A characteristic polynomial for the transverse-field Ising model on the complete graph of five sites

The bonds ⟨ij⟩ are 1–2, 1–3, 1–4, 1–5, 2–3, 2–4, 2–5, 3–4, 3–5, 4–5. With Pauli matrices, H = Σ J ZᵢZⱼ − Σ h Xᵢ. Enclose the lowest eigenvalue E₀ for
  (a) J = −1; h = 1
  (b) J = −1; h = 3
  (c) J = 1; h = 3
  (d) J = 1; h = 4

Bounds are rounded outwards (lower ones down, upper ones up). Percentages come from the rounded numbers as printed.

(a) No off-diagonal element is positive, so by Perron–Frobenius some ground state is nonnegative and has every symmetry. Up to the site permutations (1 2 3 4 5) and (1 2), and flipping all spins, the amplitudes (with their weights) are ψ₁ on ↑↑↑↑↑ (2), ψ₂ on ↓↑↑↑↑ (10), ψ₃ on ↓↓↑↑↑ (20). The weight w counts the configurations that share an amplitude. H is symmetric for the squared norm Σ wψ², and ⟨H⟩ = Σ wψ(Hψ)/Σ wψ². On the amplitudes, H acts as
  (Hψ)₁ = −10ψ₁ − 5ψ₂
  (Hψ)₂ = −ψ₁ − 2ψ₂ − 4ψ₃
  (Hψ)₃ = −2ψ₂ − ψ₃
The sums of the principal minors, size by size, are −10 − 2 − 1 = −13; 15 + 10 − 6 = 19; 65. So q(x) = det(x − H) = x³ + 13x² + 19x − 65.

Expand about a whole number just below the spectrum: q(−11 + u) = u³ − 20u² + 96u − 32. The roots u are real because H is Hermitian, and positive because the signs alternate. With cₖ the coefficient of uᵏ, Σ 1/u = −c₁/c₀ and Σ 1/u² = (c₁² − 2c₀c₂)/c₀², and each sum exceeds the term of the lowest root. Σ 1/u = 3 gives E₀ ≥ −10.6667 (Newton's step), and Σ 1/u² = (96² − 2·32·20)/32² gives E₀ ≥ −11 + 32/√7936 ≥ −10.6408. The quotient of the sums is a weighted mean of the roots, so E₀ ≤ −11 + 96·32/7936 ≤ −10.6129. The trial state ψ = (9, 1, 0) has Hψ = (−95, −11, −2) and ⟨H⟩ = (−1710 − 110)/(162 + 10) = −455/43 ≤ −10.5813.

Hence −10.6408 ≤ E₀ ≤ −10.6129, a gap of 4.6% of the upper bound's depth below the best unsymmetrized configuration (at −10). Numerically (uncertified) E₀ ≈ −10.6402, so the upper bound has 98% of the slack.

(b) Now
  (Hψ)₁ = −10ψ₁ − 15ψ₂
  (Hψ)₂ = −3ψ₁ − 2ψ₂ − 12ψ₃
  (Hψ)₃ = −6ψ₂ − 7ψ₃
The minors add to −10 − 2 − 7 = −19; −25 + 70 − 58 = −13; 895. So q(x) = x³ + 19x² − 13x − 895.

Now q(−17 + u) = u³ − 32u² + 208u − 96. Σ 1/u = 13/6 gives E₀ ≥ −16.5385, and Σ 1/u² = (208² − 2·96·32)/96² gives E₀ ≥ −17 + 96/√37120 ≥ −16.5018. Their quotient gives E₀ ≤ −17 + 208·96/37120 ≤ −16.4620. The trial state ψ = (7, 3, 2) has Hψ = (−115, −51, −32) and ⟨H⟩ = (−1610 − 1530 − 1280)/(98 + 90 + 80) = −1105/67 ≤ −16.4925.

Hence −16.5018 ≤ E₀ ≤ −16.4925, a gap of 0.14% of the trial energy's depth below the best unsymmetrized configuration (at −10). Numerically E₀ ≈ −16.50071, so the upper bound has 88% of the slack.

(c) Now
  (Hψ)₁ = 10ψ₁ − 15ψ₂
  (Hψ)₂ = −3ψ₁ + 2ψ₂ − 12ψ₃
  (Hψ)₃ = −6ψ₂ − 11ψ₃
The minors add to 10 + 2 − 11 = 1; −25 − 110 − 94 = −229; −445. So q(x) = x³ − x² − 229x + 445.

Now q(−16 + u) = u³ − 49u² + 571u − 243. Σ 1/u = 571/243 gives E₀ ≥ −15.5745, and Σ 1/u² = (571² − 2·243·49)/243² gives E₀ ≥ −16 + 243/√302227 ≥ −15.5580. Their quotient gives E₀ ≤ −16 + 571·243/302227 ≤ −15.5408. The trial state ψ = (2, 3, 4) has Hψ = (−25, −48, −62) and ⟨H⟩ = (−100 − 1440 − 4960)/(8 + 90 + 320) = −3250/209 ≤ −15.5502.

Hence −15.5580 ≤ E₀ ≤ −15.5502, a gap of 0.058% of the trial energy's depth below the best unsymmetrized configuration (at −2). Numerically E₀ ≈ −15.55780, so the upper bound has 97% of the slack.

(d) Now
  (Hψ)₁ = 10ψ₁ − 20ψ₂
  (Hψ)₂ = −4ψ₁ + 2ψ₂ − 16ψ₃
  (Hψ)₃ = −8ψ₂ − 14ψ₃
The minors add to 10 + 2 − 14 = −2; −60 − 140 − 156 = −356; −440. So q(x) = x³ + 2x² − 356x + 440.

Now q(−21 + u) = u³ − 61u² + 883u − 463. Σ 1/u = 883/463 gives E₀ ≥ −20.4757, and Σ 1/u² = (883² − 2·463·61)/463² gives E₀ ≥ −21 + 463/√723203 ≥ −20.4556. Their quotient gives E₀ ≤ −21 + 883·463/723203 ≤ −20.4346. The trial state ψ = (3, 4, 5) has Hψ = (−50, −84, −102) and ⟨H⟩ = (−300 − 3360 − 10200)/(18 + 160 + 500) = −2310/113 ≤ −20.4424.

Hence −20.4556 ≤ E₀ ≤ −20.4424, a gap of 0.072% of the trial energy's depth below the best unsymmetrized configuration (at −2). Numerically E₀ ≈ −20.4553, so the upper bound has 98% of the slack.